Closed-form bounds for tetraphenylene in the Hubbard model

The molecule is C₂₄H₁₆, with the SMILES C1=CC=C2C(=C1)C1=CC=CC=C1C1=CC=CC=C1C1=CC=CC=C21. Its 24 carbons, numbered in that order, have one π orbital each, and the 28 bonds are 1–2–3–4–5–6, 7–8–…–24, 1–6, 4–24, 5–7, 7–12, 13–18 and 19–24. The Hamiltonian is H = −t Σ hᵢⱼ + U Σ nᵢ↑nᵢ↓, where hᵢⱼ = Σσ (c†ᵢσ cⱼσ + h.c.) hops along a bond. Here t = 1 and U = 2, so energies are in units of t.

We bracket E₀, the lowest energy of this finite lattice model with 24 π electrons, from the bond graph and its spectrum. Working figures are rounded, while bounds come from interval arithmetic.

Bounds are rounded outwards (lower ones down, upper ones up), and working figures to the nearest. Gaps and percentages come from the printed bounds, and a percentage after “at least” is rounded down.

The graph is bipartite, with the 12 atoms 1, 3, 5, 8, 10, 12, 14, 16, 18, 20, 22 and 24 on one sublattice and 12 on the other, so by Lieb's theorem the ground state has spin 0. Its adjacency matrix A has no zero eigenvalues, and the eigenvalues are ±x, where y = x² solves y¹² − 28y¹¹ + 338y¹⁰ − … + 225 = 0. So x = 2.5321, 2.1566 (twice), 1.8019, 1.3473, 1.3138 (twice), 1.2470, 0.8794, 0.7892 (twice) and 0.4450. Dropping the repulsion gives E₀ ≥ −2Σx ≥ −33.544.

At half filling the repulsion equals Σ(nᵢ − 1)². Give each atom all of its repulsion and half of each hop. Its d neighbours act as one orbital with hopping √d/2, so that star's lowest energy is 0.5 − √(0.25 + d). With 16 of degree 2 and eight of degree 3, E₀ ≥ −16×1.0000 − 8×1.3028 = −26.4224.

Langer and Mattis's bound splits H − 12 by spin, into two copies of Tσ + 0.5Σsᵢ(nᵢσ − ½), where Tσ is one spin's hopping and sᵢ = 2nᵢ,−σ − 1 = ±1 is conserved. With s the diagonal matrix of those signs, each is at least −½tr√(A² + 0.25 − 0.5(As + sA)). Changing sign on one sublattice reverses only the last term, so by concavity it can be dropped:
E₀ ≥ 12 − tr√(A² + 0.25) ≈ 12 − 2(2.5810 + 2×2.2138 + 1.8700 + 1.4371 + 2×1.4057 + 1.3435 + 1.0116 + 2×0.9343 + 0.6693) = −24.0402, and the certified bound is E₀ ≥ −24.041.

Counting closed walks avoids the eigenvalues. From tr A² = 56, Jensen's inequality gives E₀ ≥ 12 − 24√(7/3 + 0.25) ≥ −26.575. The graph has 28 bonds, 40 two-bond paths, 60 three-bond paths, eight three-armed stars and four 6-cycles, so tr A⁴ = 2×28 + 4×40 = 216 and tr A⁶ = 2×28 + 12×40 + 6×60 + 12×8 + 12×4 = 1040. The Gauss rule with these moments of y = x² has nodes at the roots of 32y² − 201y + 181, 1.08946 and 5.19179, with weights 16.72293 and 7.27707. It can only overestimate √(y + 0.25), whose fourth derivative is negative, so E₀ ≥ −24.330, which recovers 89% of the 2.534 that Jensen lost.

From above, the free determinant has double occupancy 1/4 on each atom, so E₀ ≤ 12 − 2Σx ≤ −21.543.

The free determinant Φ can also be mixed with Σ(nᵢ↑ − ½)(nᵢ↓ − ½)Φ. Φ's bond orders pᵢⱼ = (sign A)ᵢⱼ are 0.657 (1–2), 0.666 (1–6), 0.629 (3–4), 0.570 (4–5) and 0.375 (4–24) up to symmetry. Before rounding, they have Σp⁴ = 4.1818 over all pairs and Σp³ = 6.4433 over bonds. By Wick's theorem the new state has norm² v = (24 + 2×4.1818)/16 = 2.0227, and lies (33.5438 + 2×6.4433)/(4v) = 5.7387 above Φ. This two-state mixture has about −21.5438 + 2.86935 − √(2.86935² + 4v), and gives E₀ ≤ −22.714.

With the two-state mixture, −24.041 ≤ E₀ ≤ −22.714, a gap of 5.8% of that state's binding energy from separate atoms. A matrix-product state of bond dimension 200 reaches −23.043, so at least 24% of that gap is on the upper side. Redoing the closed-form constructions at other U gives:

U | E₀ ≥ | ≤ free determinant | ≤ two-state mixture | gap to the best of these
0.25 | −32.087 | −32.043 | −32.065 | 0.069%
0.5 | −30.713 | −30.543 | −30.630 | 0.27%
1 | −28.206 | −27.543 | −27.877 | 1.2%
3 | −20.775 | −15.543 | −17.816 | 17%
4 | −18.181 | −9.543 | −13.046 | 39%